The magnetization curve of the spin-(½, 1) XX chain with single-ion anisotropy

Each cell n ∈ ℤ has spins aₙ and bₙ of lengths ½ and 1 (ħ = 1), and

H = H₀ − h Sᶻ_total, with H₀ = Σₙ [aˣₙbˣₙ + aʸₙbʸₙ + bˣₙaˣₙ₊₁ + bʸₙaʸₙ₊₁ − 0.5 (bᶻₙ)²].

Bound M, the ground state's Sᶻ per cell, for h ≥ 0.

Bounds on energies, M and h are rounded outwards (lower ones down, upper ones up). Widths come from the printed bounds.

Let e(h) be the ground-state energy per cell. At h = 0.6, the translates of

K = 0.2 (aˣ₁bˣ₁ + aʸ₁bʸ₁) + 0.62 (aˣ₂bˣ₂ + aʸ₂bʸ₂) + 0.18 (aˣ₃bˣ₃ + aʸ₃bʸ₃) + 0.44 (bˣ₁aˣ₂ + bʸ₁aʸ₂) + 0.56 (bˣ₂aˣ₃ + bʸ₂aʸ₃) − 0.18 (bᶻ₁)² − 0.26 (bᶻ₂)² − 0.06 (bᶻ₃)² − 0.04 aᶻ₁ − 0.32 aᶻ₂ − 0.24 aᶻ₃ − 0.18 bᶻ₁ − 0.4 bᶻ₂ − 0.02 bᶻ₃

add up to H. The lowest sectors of K begin at −1.682 for total Sᶻ = ½ (48 states), −1.7010 for 3/2 (35), −1.7007 for 5/2 (18) and −1.634 for 7/2 (6). So e(0.6) ≥ −1.701.

Below, L ≤ e comes in the same way from clusters of up to nine spins, with optimized weights. These are separate certificates, which are not printed, and L(0.6) = −1.6883 improves on the bound from K. A matrix-product state with ⟨H₀⟩ ≤ ε and magnetization m (both rounded safely) gives e ≤ U = ε − hm, rounded up. Reversing all spins shows that M ≥ 0 for h > 0. A ground state at h is a trial state at h′, so (h′ − h)M ≤ U(h) − L(h′), and the best h′ on each side gives the last column. A cluster certificate proves M = 1.5 for h > 1.187.

h | ε | m | U | L | proved M
0 | −1.4172 | 0 | −1.4172 | −1.4254 | within ±0.21
0.1 | −1.4056 | 0.2364 | −1.4292 | −1.4375 | 0.03 to 0.42
0.2 | −1.3775 | 0.4264 | −1.4627 | −1.4711 | 0.25 to 0.54
0.3 | −1.3615 | 0.5 | −1.5115 | −1.5182 | 0.40 to 0.58
0.4 | −1.3615 | 0.5 | −1.5615 | −1.5697 | 0.45 to 0.64
0.5 | −1.3203 | 0.5873 | −1.6139 | −1.626 | 0.47 to 0.75
0.6 | −1.2567 | 0.7031 | −1.6785 | −1.6883 | 0.54 to 0.86
0.7 | −1.1871 | 0.8102 | −1.7542 | −1.766 | 0.65 to 0.96
0.8 | −1.1092 | 0.9142 | −1.8405 | −1.8494 | 0.76 to 1.06
0.9 | −1.0206 | 1.0183 | −1.937 | −1.9458 | 0.87 to 1.15
1 | −0.9158 | 1.1286 | −2.0444 | −2.0516 | 0.98 to 1.25
1.1 | −0.7789 | 1.2587 | −2.1634 | −2.1688 | 1.11 to 1.37
1.2 | −0.5 | 1.5 | −2.3 | −2.3 | 1.5

The trial states stay at m ≈ 1/2 (1/3 of saturation) from h = 0.3 to 0.4, but with U − L up to 0.0082 there, M is held only loosely. The trial state at h = 0.3 has, averaged over n, ⟨aᶻₙ⟩ = −0.017, ⟨bᶻₙ⟩ = 0.517, ⟨aˣₙbˣₙ + aʸₙbʸₙ⟩ = −0.511, ⟨bˣₙaˣₙ₊₁ + bʸₙaʸₙ₊₁⟩ = −0.511 and ⟨(bᶻₙ)²⟩ = 0.678.

At h = 0.4, the rows 0.2 and 0.6 give (−1.4711 + 1.5615)/0.2 ≤ M ≤ (−1.5615 + 1.6883)/0.2. That interval depends on the cluster (a run of sites in the order a₁, b₁, a₂, …) as follows.

best of up to three clusters of each length, by the sum of both L | L(0.2) | L(0.6) | M(0.4) | width, as a part of saturation | time
b₁a₂b₂ | −1.528 | −1.826 | 0.16 to 1.33 | 78% | 0.04 s
a₁…b₂ | −1.519 | −1.724 | 0.21 to 0.82 | 41% | 0.09 s
b₁…b₃ | −1.486 | −1.715 | 0.37 to 0.77 | 27% | 0.1 s
a₁…b₃ | −1.485 | −1.701 | 0.38 to 0.70 | 21% | 0.3 s
b₁…b₄ | −1.476 | −1.695 | 0.42 to 0.67 | 17% | 0.7 s
a₁…b₄ | −1.475 | −1.693 | 0.43 to 0.66 | 15% | 2 s
first table (up to 9 spins) | −1.4711 | −1.6883 | 0.45 to 0.64 | 13% | 4 s

The rounded table can't prove an exactly flat plateau, but it limits how wide one can be. A state of magnetization M has ⟨H₀⟩ ≥ L + hM for every row of the first table. To be a ground state it must lie at or below every trial energy, which is possible only between the fields listed here for chosen values of M.

M | ⟨H₀⟩ ≥ | lowest h | highest h
0 | −1.4254 | 0 | (−1.4056 + 1.4254)/0.2364 ≤ 0.09
1/2 | −1.3682 | (−1.3682 + 1.4056)/(0.5 − 0.2364) ≥ 0.14 | (−1.3203 + 1.3682)/(0.5873 − 0.5) ≤ 0.55
1 | −1.0458 | (−1.0458 + 1.1871)/(1 − 0.8102) ≥ 0.74 | (−0.9158 + 1.0458)/(1.1286 − 1) ≤ 1.02